19 free fermions in a floor plan of ten rectangles

· · A · ·
· B C · ·
· D E · ·
F G H I J

The lettered columns are 2, 1, 1, 1 and 2 wide, and the rows, from the top, 1, 2, 2 and 3 high. Spinless fermions fill the lowest 19 levels λₙ of the continuum −∇² in their union, which has hard walls. Bound each level and the total energy. How evenly do they spread?

Bounds are rounded outwards (lower ones down, upper ones up). Gaps and percentages come from the printed bounds.

With area 30, the Li–Yau bound on the sum is 2π×19²/30 ≥ 75.60. Cutting the region into rectangles, and freeing each side that isn't entirely wall, lowers every level. A rectangle's levels are π² times the sum of (half-waves/length)² along x and y:

piece | size | hard on | levels/π²
A | 1×1 | left, right, top | too high: 1 + (1/2)² = 5/4
BCDE | 2×4 | left, right | (1/2)² + 0 = 1/4; (1/2)² + (1/4)² = 5/16; (1/2)² + (1/2)² = 1/2; (1/2)² + (3/4)² = 13/16; too high: 1 + 0 = 1
FGHIJ | 7×3 | left, right, bottom | (1/7)² + (1/6)² = 85/1764; (2/7)² + (1/6)² = 193/1764; (3/7)² + (1/6)² = 373/1764; (1/7)² + (1/2)² = 53/196; (2/7)² + (1/2)² = 65/196; (4/7)² + (1/6)² = 625/1764; (3/7)² + (1/2)² = 85/196; (5/7)² + (1/6)² = 949/1764; (4/7)² + (1/2)² = 113/196; (1/7)² + (5/6)² = 1261/1764; (5/7)² + (1/2)² = 149/196; (6/7)² + (1/6)² = 1345/1764; (2/7)² + (5/6)² = 1369/1764; (3/7)² + (5/6)² = 1549/1764; (6/7)² + (1/2)² = 193/196; too high: (4/7)² + (5/6)² = 1801/1764

Hard partitions raise every level:

piece | size | levels/π²
A | 1×1 | too high: 1 + 1 = 2
BCDE | 2×4 | (1/2)² + (1/4)² = 5/16; (1/2)² + (1/2)² = 1/2; (1/2)² + (3/4)² = 13/16; 1 + (1/4)² = 17/16; too high: (1/2)² + 1 = 5/4
FGHIJ | 7×3 | (1/7)² + (1/3)² = 58/441; (2/7)² + (1/3)² = 85/441; (3/7)² + (1/3)² = 130/441; (4/7)² + (1/3)² = 193/441; (1/7)² + (2/3)² = 205/441; (2/7)² + (2/3)² = 232/441; (5/7)² + (1/3)² = 274/441; (3/7)² + (2/3)² = 277/441; (4/7)² + (2/3)² = 340/441; (6/7)² + (1/3)² = 373/441; (5/7)² + (2/3)² = 421/441; (1/7)² + 1 = 50/49; (2/7)² + 1 = 53/49; 1 + (1/3)² = 10/9; (6/7)² + (2/3)² = 520/441; too high: (3/7)² + 1 = 58/49

Crouzeix–Raviart levels μₙ on triangles of diameter at most h give 1/λₙ ≤ 1/μₙ + (0.1893h)² (Liu). This proves λ₂₃ ≥ 12.4, which lets the Lehmann–Goerisch method turn 22 piecewise polynomial Ritz functions into lower bounds. Level by level, there are four lower bounds and two upper ones:

n | ≥ cut | ≥ enclosing 7×8 box | ≥ Liu | ≥ Lehmann | ≤ Ritz | ≤ partitioned
1 | 0.47 | 0.35 | 1.13 | 1.1452 | 1.1453 | 1.30
2 | 1.07 | 0.81 | 1.85 | 1.8634 | 1.8635 | 1.91
3 | 2.08 | 0.95 | 2.63 | 2.6495 | 2.6496 | 2.91
4 | 2.46 | 1.42 | 2.94 | 2.9623 | 2.9624 | 3.09
5 | 2.66 | 1.58 | 3.56 | 3.5958 | 3.5959 | 4.32
6 | 3.08 | 1.96 | 4.27 | 4.3150 | 4.3151 | 4.59
7 | 3.27 | 2.19 | 4.66 | 4.7008 | 4.7009 | 4.94
8 | 3.49 | 2.42 | 5.04 | 5.0993 | 5.0994 | 5.20
9 | 4.28 | 2.66 | 5.75 | 5.8199 | 5.8201 | 6.14
10 | 4.93 | 3.20 | 6.03 | 6.1104 | 6.1105 | 6.20
11 | 5.30 | 3.27 | 6.56 | 6.6513 | 6.6514 | 7.61
12 | 5.69 | 3.37 | 7.41 | 7.5309 | 7.5310 | 8.02
13 | 7.05 | 3.83 | 8.19 | 8.3162 | 8.3163 | 8.35
14 | 7.50 | 4.05 | 8.59 | 8.7467 | 8.7471 | 9.43
15 | 7.52 | 4.28 | 8.91 | 9.0937 | 9.0940 | 10.08
16 | 7.65 | 4.61 | 9.93 | 10.1279 | 10.1289 | 10.49
17 | 8.01 | 4.66 | 10.28 | 10.4801 | 10.4818 | 10.68
18 | 8.66 | 5.18 | 10.35 | 10.5456 | 10.5480 | 10.97
19 | 9.71 | 5.65 | 10.69 | 10.9240 | 10.9248 | 11.64

Below, bracketing sums the cut and partitioned columns, and the finer Liu row and the last row sum theirs. The other rows are separate runs. Rows with a polynomial degree use Lehmann–Goerisch and Ritz, on meshes that are plain or graded towards the re-entrant corners. Liu's totals are compared with the last upper bound.

method | size | total ≥ | total ≤ | gap/upper | time
bracketing | 3 and 3 pieces | 94 | 128 | 27% | –
Liu, h = 0.75 | 584 edges | 97.92 | – | 19% | 50 ms
Liu, h = 0.19 | 9680 edges | 118.7 | – | 1.6% | 1.2 s
degree 2 | 177 functions | no bound, as Ritz value 22 is 13.35 | 127.0 | – | 9 ms
degree 3 | 418 functions | 116.5 | 121.4 | 4.0% | 30 ms
degree 3, graded | 742 functions | 117.8 | 121.2 | 2.8% | 50 ms
degree 5, graded | 3046 functions | 120.6780 | 120.6860 | 0.0066% | 0.2 s

A uniform gas would have 0.633 particles per unit area. The trial determinant has these densities, uncertified and rounded one by one:

   ·    · 0.10    ·    ·
   · 0.52 0.62    ·    ·
   · 0.63 0.63    ·    ·
0.59 0.80 0.79 0.74 0.59